A particle in a convex heptagon

The vertices are A(2, 0), B(4, 0), C(6, 2), D(5, 3), E(3, 4), F(0, 3) and G(0, 1). Bound the lowest eigenvalue λ of the continuum −∇² with hard walls.

Bounds are rounded outwards (lower ones down, upper ones up), and mean energies are rounded up. Gaps and errors come from the printed bounds.

Each side has a linear function d that vanishes on it, and a point's distance from it is d/|∇d|.

side | function | length | value at (3, 2) | length/distance
AB | d₁ = y | 2 | 2 | 1
BC | d₂ = y + 4 − x | 2√2 | 3 | 4/3
CD | d₃ = 8 − x − y | √2 | 3 | 2/3
DE | d₄ = 11 − x − 2y | √5 | 4 | 5/4
EF | d₅ = x + 9 − 3y | √10 | 6 | 5/3
FG | d₆ = x | 2 | 3 | 2/3
GA | d₇ = x + 2y − 2 | √5 | 5 | 1

The area is S = 17, the perimeter P = 15.877, and the last column adds up to Q = 7.5833. As 5d₁ + d₄ + d₅ = 20, the inradius is R ≤ 20/(5 + √5 + √10) ≤ 1.924. With j = 2.4048255… the first zero of J₀, the classical inequalities for convex regions give:

name | inequality | bound
Hersch | λ ≥ (π/2R)² | 0.6665
Makai | λ ≥ (πP/4S)² | 0.5380
Faber–Krahn | λ ≥ πj²/S | 1.068
Pólya–Szegő | λ ≤ j²Q/2S | 1.290
Pólya | λ ≤ (πP/2S)² | 2.153

Next, |∇ψ|² = (7/15)(∂xψ + ∂yψ)² + (1/20)(2∂xψ − 3∂yψ)² + (1/12)(2∂xψ − ∂yψ)². The longest chords in these directions are 3×(1, 1) (between G and E), (13/11)×(2, −3) (between B and (18/11, 39/11)) and (7/3)×(2, −1) (between F and (14/3, 2/3)). On a chord t×v, the squared derivative along v costs at least π²/t², so λ ≥ π²(7/135 + 121/3380 + 3/196) ≥ 1.016.

Barta's bound is the infimum of −∇²φ/φ for a positive φ. With φ = d₁^0.3 d₂^0.8 d₃^0.8 d₄^0.2 d₅^0.8 d₆^0.6 d₇^0.7 that ratio is

0.21/d₁² + 0.32/d₂² + 0.32/d₃² + 0.8/d₄² + 1.6/d₅² + 0.24/d₆² + 1.05/d₇² − 0.48/(d₁d₂) + 0.48/(d₁d₃) + 0.24/(d₁d₄) + 1.44/(d₁d₅) − 0.84/(d₁d₇) + 0.32/(d₂d₄) + 5.12/(d₂d₅) + 0.96/(d₂d₆) − 1.12/(d₂d₇) − 0.96/(d₃d₄) − 2.56/(d₃d₅) + 0.96/(d₃d₆) + 3.36/(d₃d₇) − 1.6/(d₄d₅) + 0.24/(d₄d₆) + 1.4/(d₄d₇) − 0.96/(d₅d₆) + 5.6/(d₅d₇) − 0.84/(d₆d₇).

Exact Bernstein coefficients on 11 triangles show it to be at least 0.9. At (2.8, 1.9), where d = (1.9, 3.1, 3.3, 4.4, 6.1, 2.8, 4.6), it is 0.9027. This bound is below Faber–Krahn's.

Crouzeix–Raviart elements prove λ₂ ≥ 2.42, so Temple's bound is mean − variance/(2.42 − mean). The trial states are d₁d₂d₃d₄d₅d₆d₇ times a polynomial. The mean energy and variance below belong to the polynomial that is best for Temple, and Rayleigh's upper bound has its own.

degree | terms | mean | variance | Temple | Rayleigh | gap/Rayleigh | time
0 | 1 | 1.285 | 0.997 | 0.406 | 1.285 | 68% | 9 ms
1 | 3 | 1.361 | 0.9545 | 0.459 | 1.278 | 64% | 10 ms
2 | 6 | 1.311 | 0.820 | 0.571 | 1.205 | 53% | 10 ms
4 | 15 | 1.323 | 0.626 | 0.752 | 1.185 | 37% | 20 ms
6 | 28 | 1.322 | 0.4965 | 0.869 | 1.180 | 26% | 40 ms
8 | 45 | 1.3092 | 0.426 | 0.925 | 1.1776 | 21% | 60 ms

Lehmann–Goerisch with 751 quintic finite-element functions gives 1.175725 ≤ λ ≤ 1.175730. Measured from the latter, Temple's error at degree 8 is about 130 times Rayleigh's. At D, with 161.6°, ψ grows as r^1.11, but these polynomials as r².